Extinction rate of a population with infection, one-way infection, hopping and triplet annihilation

Each site of an infinite chain is empty (0) or holds a particle (1). Strings of adjacent sites change as follows:
1 → 0 at rate 1
10 → 11 and 01 → 11 at rate 0.5 each
10 → 11 at rate 0.25
10 → 01 and 01 → 10 at rate 0.5 each
111 → 000 at rate 1
Bound the gap α above the empty state: the supremum of the rates at which the mean particle number decays exponentially from every finite start.

Bounds are rounded outwards (lower ones down, upper ones up). The percentage width comes from the printed bounds.

Let [w] count the occurrences of a pattern w, with * for any site, and let a prime denote the expected rate of change. Empty sites can be eliminated, as in [10] = [1] − [11]. Then
[1]′ = 0.25[1] − 1.25[11] − 3[111]
[11]′ = 1.25[1] − 4.25[11] + 2.25[1*1] − 3.25[111] − 2[1111]
[1*1]′ = 2.25[11] − 4[1*1] − 2.25[111] + 2.25[1**1] − 0.5[1*11] − 0.75[11*1] − 2[1111] − [1*111] − [111*1]
[111]′ = 1.25[11] + 1.25[1*1] − 7.5[111] + 1.25[1*11] + [11*1] − 3.25[1111] − 2[11111]

Lower bounds. These equations need not close. It is enough to find a combination F, at least a multiple of the particle number, with F′ ≤ −γF in every finite configuration; then α ≥ γ.
- F = [1] has F′ = 0.25[1] − 1.25[11] − 3[111]. On the configurations 1, 11, 101, 111, 1001, 1011, 1101, 1111, −F′/F is −0.25, 0.38, −0.25, 1.58, −0.25, 0.17, 0.17, 2.19. In general −F′ + 0.25F = 1.25[11] + 3[111] ≥ 0, which does not show decay.
- F = 10[1] − 3[11] = 7[1] + 3[01] has F′ = −1.25[1] + 0.25[11] − 6.75[1*1] − 20.25[111] + 6[1111]. On the configurations 1, 11, 101, 111, 1001, 1011, 1101, 1111, −F′/F is 0.13, 0.13, 0.46, 1.26, 0.13, 0.38, 0.38, 1.69. In general −F′ − 0.12F = 0.05[1] + 0.11[11] + 6.75[101] + 21[111] + 6[0111] ≥ 0, so α ≥ 0.12.
- F = 50[1] − 22[11] − 12[1*1] + 3[111] = 19[1] + 19[01] + 12[001] + 9[011] has F′ = −15[1] + 7.75[11] + 2.25[1*1] − 74[111] − 27[1**1] + 9.75[1*11] + 12[11*1] + 58.25[1111] + 12[1*111] + 12[111*1] − 6[11111]. On the configurations 1, 11, 101, 111, 1001, 1011, 1101, 1111, −F′/F is 0.30, 0.29, 0.32, 1.04, 0.57, 0.45, 0.43, 1.10. In general −F′ − 0.28F = 0.205[1] + 1.905[101] + 2.475[111] + 0.795[0010] + 59[0111] + 27[1001] + 16.455[1011] + 3[1101] + 12[00111] + 12[01101] + 18[01111] ≥ 0, so α ≥ 0.28.

Upper bounds. Ending the process once its particles span more than 3 sites only speeds the decay. The shapes 1, 11, 101, 111 then have the generator G = [[−2.25,1.25,0,0], [2,−4.25,1,1.25], [2,1,−6.5,1.25], [0,2,1,−6.25]]. The vector f = (8, 8, 5, 4) has −Gf = (8, 8, 3.5, 4) ≤ 1.00f, so α ≤ 1.00. Widths 2, 4, 6, 9, 12 with f optimized give 1.38, 0.767, 0.586, 0.507, 0.4868 (the last in 5 s).

An F with F′ ≥ −γF likewise gives α ≤ γ. Linear programs over the patterns up to each length, verified in integers, give:
length | α ≥ | α ≤ | seconds
1 | fails (≈ −0.25) | 4.00 | 0.2
2 | 0.129 | 1.65 | 0.2
3 | 0.297 | 1.08 | 0.2
4 | 0.423 | 0.762 | 0.2
5 | 0.458 | 0.620 | 0.3
6 | 0.472 | 0.556 | 0.7
8 | 0.4782 | 0.507 | 12

So 0.4782 ≤ α ≤ 0.4868, a width of 1.8% of the upper bound. Of the lengths tried, 2 is the first to prove exponential extinction.